Bottom of the lowest band, from local energies, in a base-centred orthorhombic lattice with space group Cmcm

A particle in the infinite continuum has H = −∇² + V, where

V = −6 C₁ + 5 C₂ + 2 C₃
C₁ = cos x cos y
C₂ = cos x sin y sin z
C₃ = cos 2y

The coordinates are the phases bᵢ·r of the conventional cell's reciprocal basis, so ∇² = ∂x² + 1.5∂y² + 2∂z², with energies in units of ħ²b₁²/2m. Reciprocal vectors G = (h, j, l) have integer entries with h + j even, and |G|² = h² + 1.5j² + 2l². Bound the least energy E₀, which is measured from V's mean.

Bounds and percentage ranges are rounded outwards (lower limits down, upper ones up). Percentages come from the printed numbers.

Term by term V ≥ −(6×1 + 5×1 + 2×1) = −13, and subdividing the cell proves V ≥ v = −8.36. To improve on E₀ ≥ −8.36, write H = (∇ + ∇S)†·(∇ + ∇S) + ε, with S real and periodic. Here ε = V + ∇²S − |∇S|² is the local energy of exp(−S). The first term is nonnegative and annihilates exp(−S), so min ε ≤ E₀ ≤ max ε (Barta).

Build S from C₁, C₂ and C₃. Each symmetrized wave C below has −∇²C = tC, so its coefficient in ∇Cᵢ·∇Cⱼ is that in CᵢCⱼ times (tᵢ + tⱼ − t)/2.

wave | t | size at most
C₁ | 2.5 | 1
C₂ | 4.5 | 1
C₃ | 6 | 1
C₄ = cos 2x | 4 | 1
C₅ = sin 2y sin z | 8 | 1
C₆ = cos 2z | 8 | 1
C₇ = cos 2x cos 2y | 10 | 1
C₈ = cos 2x sin 2y sin z | 12 | 1
C₉ = cos 2x cos 2z | 12 | 1
C₁₀ = cos 2y cos 2z | 14 | 1
C₁₁ = cos x cos 3y | 14.5 | 1
C₁₂ = cos x sin 3y sin z | 16.5 | 1
C₁₃ = cos 2x cos 2y cos 2z | 18 | 1
C₁₄ = cos 4y | 24 | 1

C₁² = 1/4 + (1/4) C₄ + (1/4) C₃ + (1/4) C₇, so |∇C₁|² = 5/8 + (1/8) C₄ − (1/8) C₃ − (5/8) C₇
C₁C₂ = (1/4) C₅ + (1/4) C₈, so ∇C₁·∇C₂ = −(1/8) C₅ − (5/8) C₈
C₁C₃ = (1/2) C₁ + (1/2) C₁₁, so ∇C₁·∇C₃ = (3/2) C₁ − (3/2) C₁₁
C₂² = 1/8 + (1/8) C₄ − (1/8) C₃ − (1/8) C₆ − (1/8) C₇ − (1/8) C₉ + (1/8) C₁₀ + (1/8) C₁₃, so |∇C₂|² = 9/16 + (5/16) C₄ − (3/16) C₃ − (1/16) C₆ + (1/16) C₇ + (3/16) C₉ − (5/16) C₁₀ − (9/16) C₁₃
C₂C₃ = −(1/2) C₂ + (1/2) C₁₂, so ∇C₂·∇C₃ = −(3/2) C₂ − (3/2) C₁₂
C₃² = 1/2 + (1/2) C₁₄, so |∇C₃|² = 3 − 3 C₁₄

For S = s₁C₁ + s₂C₂ + s₃C₃, ε has mean −0.625 s₁² − 0.5625 s₂² − 3 s₃², and its terms include C₁ times −6 − 2.5 s₁ − 3 s₁s₃, C₂ times 5 − 4.5 s₂ + 3 s₂s₃ and C₃ times 2 − 6 s₃ + 0.125 s₁² + 0.1875 s₂².

The coefficients −2.4, 10/9 and 1/3 would make ∇²S cancel V. Tuned for a term-by-term estimate, S = −0.58 C₁ + 0.5 C₂ + 0.25 C₃ gives
ε = −0.538375 − 4.115 C₁ + 3.125 C₂ + 0.588925 C₃ − 0.120175 C₄ − 0.0725 C₅ + 0.015625 C₆ + 0.194625 C₇ − 0.3625 C₈ − 0.046875 C₉ + 0.078125 C₁₀ − 0.435 C₁₁ + 0.375 C₁₂ + 0.140625 C₁₃ + 0.1875 C₁₄.
The waves add up to at most 9.858 in size, so E₀ ≥ −10.40, which is no better than v.

Tuned for the true minimum, S = −0.97 C₁ + 0.79 C₂ + 0.2 C₃ gives
ε = −1.05911875 − 2.993 C₁ + 1.919 C₂ + 1.03463125 C₃ − 0.31264375 C₄ − 0.191575 C₅ + 0.03900625 C₆ + 0.54905625 C₇ − 0.957875 C₈ − 0.11701875 C₉ + 0.19503125 C₁₀ − 0.582 C₁₁ + 0.474 C₁₂ + 0.35105625 C₁₃ + 0.12 C₁₄.
At (0, 0, π/2), ε ≈ −3.71, and subdivision proves −3.91 ≤ ε ≤ 4.5 everywhere.

Since min ε is concave in S, it can be maximized numerically, and then proved by subdivision. The listed waves join S in order of their terms' sizes in the last ε above. The shortfall is measured from the upper end of −2.780 ≤ E₀ ≤ −2.779, which Ritz's method and a Schur complement give in 651 fully symmetric functions (the ground state is positive, so it has that symmetry).

waves in S | rounded coefficients of C₁, C₂, C₃ | E₀ ≥ | relative shortfall | time
C₁, C₂ and C₃ | −0.97, 0.79, 0.20 | −3.90 | 40% | 0.1 s
+ C₈, C₁₁ | −0.99, 0.81, 0.23 | −3.79 | 36% | 0.4 s
+ C₇, C₁₂, C₁₃ | −1.2, 0.96, 0.17 | −3.42 | 23% | 3.2 s
+ C₄, C₅, C₆, C₉, C₁₀, C₁₄ | −1.2, 1.0, 0.24 | −3.09 | 11% | 0.9 s
+ 14 more from the previous row's ε | −1.3, 1.1, 0.29 | −2.89 | 4.0% | 1.3 s

Add one wave to C₁, C₂ and C₃ and optimize again, for six of the eleven others. C₄ with a rounded coefficient of −0.066 gives E₀ ≥ −3.68 (removing 20% of the shortfall), C₇ with 0.069 gives −3.86 (3.6%), C₁₁ with −0.017 gives −3.79 (9.8%) and C₁₃ with 0.029 gives −3.59 (28%). C₈ and C₁₂ each remove little or nothing.

Second-order perturbation theory gives −6²×(1/4)/2.5 − 5²×(1/8)/4.5 − 2²×(1/2)/6 ≈ −4.628, which is provably too low, by 66% to 67% of |E₀|.